Two electrons on a ring with a barrier

Two electrons (ħ = m = 1) move in the continuum on a ring of circumference 16, with −8 ≤ x ≤ 8, in the potential v(x) = 0.2χ[−0.5, 0.5], where χ is 1 on its interval and 0 elsewhere. They have the softened Coulomb repulsion w(r) = 1/√(r² + 1) along the chord r = (16/π)|sin(πΔx/16)|. E is the lowest singlet without flux. What does a flux Φ of half a quantum do?

Bounds, including those on w and one-electron levels, are rounded outwards (lower ones down, upper ones up). Tabulated gaps come from the printed numbers.

The lowest one-electron levels are:
Φ | orbital | free wavenumber | energy to first order in v | certified at least
0 | 1 | 0 | 0 + 0.013 | 0.008
0 | 2, 3 | ±(1/8)π | 0.077 + 0.012 ± 0.012 | 0.077, 0.100
0 | 4, 5 | ±(1/4)π | 0.308 + 0.013 ± 0.011 | 0.309, 0.332
½ | 1, 2 | ±(1/16)π | 0.019 + 0.013 ± 0.012 | 0.019, 0.038
Dropping w gives E ≥ 2 × 0.008 = 0.016, and w ≥ w(16/π) ≥ 0.192 raises that to 0.208.

A preliminary trial state gives E ≤ 0.29. Bazley's inequality w ≥ P[P(w + c)⁻¹P]⁻¹P − c holds for any projection P and shift c > 0. If P keeps the orbital products with energy under the cutoff 0.29 + c, all others stay at or above 0.29, and a finite matrix gives the bound. For the orbitals (1,1) alone, ⟨w⟩ ≈ 0.388 would become 1/2.427 − 0.1 ≈ 0.312 at c = 0.1. The cutoff 0.39 keeps nine singlets and gives 0.283. The final trial state's main configurations in the first eight orbitals have these uncertified weights.
orbitals | energy | in that matrix's lowest state | in the final trial state
(1,1) | 2 × 0.008 = 0.016 | 0.7115 | 0.7112
(2,2) | 2 × 0.077 = 0.154 | 0.1715 | 0.1718
(3,3) | 2 × 0.100 = 0.200 | 0.0717 | 0.0718
(1,3) | 0.008 + 0.100 = 0.108 | 0.0449 | 0.0448
(1,5) | 0.008 + 0.332 = 0.340 | 0.0002 | 0.0002
all others | – | 0.0002 | 0.0002

Rayleigh–Ritz gives upper bounds, and gaps are relative to w's effect, 0.267.
c | cutoff | states | lower | upper | gap | time
0.1 | 0.39 | 9 | 0.283160 | 0.283234 | 0.028% | 40 ms
1 | 1.29 | 27 | 0.283184 | 0.283196 | 0.0045% | 40 ms
3 | 3.29 | 73 | 0.2831869 | 0.2831887 | 0.00067% | 60 ms
So 0.2831869 ≤ E ≤ 0.2831887. Even without w, the enclosures of the orbital energies would leave a gap of 5.4×10⁻⁷. The trial state has ⟨w⟩ ≈ 0.225 and largest natural occupations 1.490, 0.344, 0.166, under 0.001.

The same method encloses the other states.
state | bound without w | main orbitals and weight | lower | upper | minus E
lowest triplet at Φ = 0 | 0.085 | (1,2), 97% | 0.3117907 | 0.3117928 | [0.0286020, 0.0286059]
lowest singlet at Φ = ½ | 0.038 | (1,1), 44% | 0.3096683 | 0.3096696 | [0.0264796, 0.0264827]
lowest triplet at Φ = ½ | 0.057 | (1,2), 97% | 0.2856109 | 0.2856134 | [0.0024222, 0.0024265]
The flux raises the ground state by between 0.0024222 and 0.0024265. The ground state is a singlet at Φ = 0 and a triplet at Φ = ½.

Other repulsions give:
w | ground state at Φ = 0 | at Φ = ½ | shift
0.1/√(r² + 1) | singlet [0.05278, 0.05279] | singlet [0.07912, 0.07913] | [0.02633, 0.02635]
0.25/√(r² + 1) | singlet [0.09943, 0.09944] | triplet [0.11672, 0.11673] | [0.01728, 0.01730]
0.5/√(r² + 1) | singlet [0.16586, 0.16587] | triplet [0.17400, 0.17401] | [0.00813, 0.00815]
1.5/√(r² + 1) | singlet [0.39369, 0.39370] | triplet [0.39459, 0.39460] | [0.00089, 0.00091]